A quantum dot of 22 unit cubes in four layers

Layer 1:
· · · · ·
· · · · ·
· · · A ·
· · · · ·
· · · · ·

Layer 2:
· · · · ·
· B · · ·
C D E F G
H I J · ·
· K L · ·

Layer 3:
· · M · ·
· · N · ·
O · P Q R
S T U · ·
· · · · ·

Layer 4:
· · · · ·
· · · · ·
· · · V ·
· · · · ·
· · · · ·

Layers are stacked along z, with x to the right and y up the page. Bound the lowest eigenvalue λ of the continuum −∇² in the union of A to V, with ψ = 0 on its surface. Which shared faces matter most to the lower bound?

Bounds are rounded outwards (lower ones down, upper ones up). Gaps and losses come from the printed bounds.

Enlarging the dot lowers λ, so the enclosing 5×5×4 box gives λ ≥ π²(1/25 + 1/25 + 1/16) ≥ 1.406. The ball of the same volume 22, with a radius just under 1.7383, lies lower too (Faber–Krahn), so λ ≥ π²/1.7383² ≥ 3.266. Along a wall-to-wall chord of length ℓ, the kinetic energy is at least π²/ℓ² per unit probability. Summed over the axis-parallel chords through a point, 1/ℓ² is 1/25 + 1/9 + 1/4 = 361/900 in E; 1/16 + 1/9 + 1/4 = 61/144 in I, P and U; 1/9 + 1/9 + 1/4 = 17/36 in J; 1/25 + 1/4 + 1/4 = 27/50 in C; 1/9 + 1/4 + 1/4 = 11/18 in H and S; 1/25 + 1/16 + 1 = 441/400 in D and F; and no less in A, B, G, K, L, M, N, O, Q, R, T and V. So λ ≥ 361π²/900 ≥ 3.958.

A plane section, which costs at least its own lowest level (certified separately), can replace two of the chords. Each cube then pays for its section and for the chord normal to it.

normal | sections and their lower bounds | a cheapest cube | λ ≥
x | EJLMNPU 4.49; CHOS 4.93; BDIKT 8.03; AFQV 10.48; GR 12.33 | E: 4.49 + π²/25 | 4.88
y | ACDEFGOPQRV 2.97; HIJSTU 3.56; KL 12.33; B, M, N 19.73 | D: 2.97 + π²/16 | 3.58
z | BCDEFGHIJKL 2.53; MNOPQRSTU 7.56; A, V 19.73 | F: 2.53 + π²/16 | 3.14

The inscribed 3×2×1 box CDEHIJ gives λ ≤ 49π²/36 ≤ 13.44. A better trial state mixes the normalized ground states of four boxes, each extended by zero: u₁ on CDEHIJ (3×2×1, level 13.44), u₂ on DEIJKL (2×3×1, level 13.44), u₃ on HIJSTU (3×1×2, level 13.44) and u₄ on EJPU (1×2×2, level 14.81). Where they overlap, (∫uᵢuⱼ, ∫∇uᵢ·∇uⱼ) is (0.656, 7.92) for u₁u₂; (0.360, 2.18) for u₁u₃; (0.214, 1.30) for u₁u₄ and u₃u₄; (0.348, 1.63) for u₂u₃; (0.291, 1.77) for u₂u₄. These are rounded to the safe side, and ψ = 5u₁ + 8u₂ + 10u₃ + 6u₄ has ∫ψ² ≥ 435.616 and ∫|∇ψ|² ≤ 4589.64, so λ ≤ 10.54.

Hersch's method gives each shared face its own number p, and adds p∫ψ² over that face to the energy on one side and −p∫ψ² on the other, which changes nothing in total. Each cube then separates into intervals with these Robin coefficients at their ends (∞ at walls), and λ is at least the lowest cube's level. The table gives each interval's two coefficients and its ground state, with rounded constants and coordinates measured within the cube, and adds up the exact levels, each rounded down.

cube | x ends: ground state | y | z | level ≥
A | (∞, ∞): sin(πx) | (∞, ∞): sin(πy) | (∞, −3.4): sinh(3.39z) | 9.86 + 9.86 − 11.51 = 8.21
B | (∞, ∞): sin(πx) | (−3.4, ∞): sinh(3.39(1−y)) | (∞, ∞): sin(πz) | 9.86 − 11.51 + 9.86 = 8.21
C | (∞, 0): sin(πx/2) | (−0.8, ∞): sin(0.759(1−y)) | (∞, 1.4): sin(2.15z) | 2.46 + 0.57 + 4.61 = 7.64
D | (0, −0.8): cosh(1.03x) | (−1.2, 3.4): sinh(1.06(1−y) + 0.32) | (∞, ∞): sin(πz) | −1.07 − 1.12 + 9.86 = 7.67
E | (0.8, 1.8): cos(1.42x − 0.51) | (0, ∞): cos(πy/2) | (∞, 0.4): sin(1.79z) | 2.00 + 2.46 + 3.20 = 7.66
F | (−1.8, 2.2): sinh(1.79(1−x) + 1.1) | (∞, ∞): sin(πy) | (3.4, −0.3): sin(0.993z + 0.28) | −3.21 + 9.86 + 0.98 = 7.63
G | (−2.2, ∞): sinh(2.14(1−x)) | (∞, ∞): sin(πy) | (∞, 0): sin(πz/2) | −4.58 + 9.86 + 2.46 = 7.74
H | (∞, −0.9): sin(0.542x) | (∞, 0.8): sin(1.96y) | (∞, 0.6): sin(1.88z) | 0.29 + 3.83 + 3.53 = 7.65
I | (0.9, −0.2): cos(0.648x − 0.95) | (2.4, 1.2): cos(1.62y − 0.98) | (∞, 1.4): sin(2.15z) | 0.41 + 2.61 + 4.61 = 7.63
J | (0.2, ∞): sin(1.69(1−x)) | (1.9, 0): cos(1.06(1−y)) | (∞, 0.7): sin(1.92z) | 2.85 + 1.12 + 3.68 = 7.65
K | (∞, 0.5): sin(1.84x) | (∞, −2.4): sinh(2.36y) | (∞, ∞): sin(πz) | 3.37 − 5.56 + 9.86 = 7.67
L | (−0.5, ∞): sin(1.17(1−x)) | (∞, −1.9): sinh(1.80y) | (∞, ∞): sin(πz) | 1.35 − 3.24 + 9.86 = 7.97
M | (∞, ∞): sin(πx) | (−3.4, ∞): sinh(3.39(1−y)) | (∞, ∞): sin(πz) | 9.86 − 11.51 + 9.86 = 8.21
N | (∞, ∞): sin(πx) | (−3.4, 3.4): exp(−3.4y) | (∞, ∞): sin(πz) | 9.86 − 11.56 + 9.86 = 8.16
O | (∞, ∞): sin(πx) | (−1.3, ∞): sinh(0.978(1−y)) | (−1.4, ∞): sinh(1.14(1−z)) | 9.86 − 0.96 − 1.31 = 7.59
P | (∞, 2): sin(2.29x) | (−0.4, 3.4): sin(0.893(1−y) + 0.26) | (−0.4, ∞): sin(1.26(1−z)) | 5.23 + 0.79 + 1.59 = 7.61
Q | (−2, 2.2): sinh(2.00(1−x) + 1.5) | (∞, ∞): sin(πy) | (0.3, 3.4): sin(1.39(1−z) + 0.39) | −3.99 + 9.86 + 1.94 = 7.81
R | (−2.2, ∞): sinh(2.14(1−x)) | (∞, ∞): sin(πy) | (0, ∞): cos(πz/2) | −4.58 + 9.86 + 2.46 = 7.74
S | (∞, −0.1): sin(1.50x) | (∞, 1.3): sin(2.12y) | (−0.6, ∞): sin(1.05(1−z)) | 2.26 + 4.49 + 1.10 = 7.85
T | (0.1, −0.7): cosh(0.909x + 0.11) | (∞, ∞): sin(πy) | (−1.4, ∞): sinh(1.14(1−z)) | −0.83 + 9.86 − 1.31 = 7.72
U | (0.7, ∞): sin(1.92(1−x)) | (∞, 0.4): sin(1.79y) | (−0.7, ∞): sin(0.921(1−z)) | 3.68 + 3.20 + 0.84 = 7.72
V | (∞, ∞): sin(πx) | (∞, ∞): sin(πy) | (−3.4, ∞): sinh(3.39(1−z)) | 9.86 + 9.86 − 11.51 = 8.21

Hence λ ≥ 7.59, set by O, which beats the planes' 4.88. Subdividing tightens this. Each row below uses the optimal p on its grid for the lower bound, and Rayleigh–Ritz with piecewise triquadratic functions for the upper one. Graded parts grow as 1:3:5 from both ends.

parts per side | numbers p | functions | lower | upper | gap/upper | time
1 | 30 | 61 | 7.69 | 9.10 | 15% | 10 ms
2 equal | 384 | 891 | 8.01 | 8.88 | 9.8% | 80 ms
4 equal | 3648 | 9079 | 8.36 | 8.79 | 4.9% | 0.9 s
4 graded | 3648 | 9079 | 8.47 | 8.76 | 3.3% | 1.1 s
6 graded | 12960 | 33011 | 8.59 | 8.75 | 1.8% | 8.4 s

The undivided cubes give 7.690 with optimal p. Here one face at a time is held at p = 0, a plain Neumann cut, and the others are re-optimized.

face | size of its best p | λ ≥ | loss
I–T | 1.38 | 7.162 | 0.528
I–K | 2.39 | 7.216 | 0.474
P–Q | 2.02 | 7.372 | 0.318
D–I | 1.20 | 7.410 | 0.280
J–L | 1.99 | 7.491 | 0.199
E–F | 1.81 | 7.512 | 0.178
J–U | 0.74 | 7.542 | 0.148
N–P | 3.47 | 7.544 | 0.146
H–I | 0.92 | 7.570 | 0.120
T–U | 0.78 | 7.607 | 0.083
D–E | 0.79 | 7.614 | 0.076
B–D | 3.48 | 7.634 | 0.056
O–S | 1.37 | 7.642 | 0.048
E–P | 0.43 | 7.645 | 0.045

No other face costs more than the last row. The largest p, 3.48 at A–F (tied with three others), isn't the most needed: its two cubes hold 0.9% of the best trial state, and those of I–T hold 34%.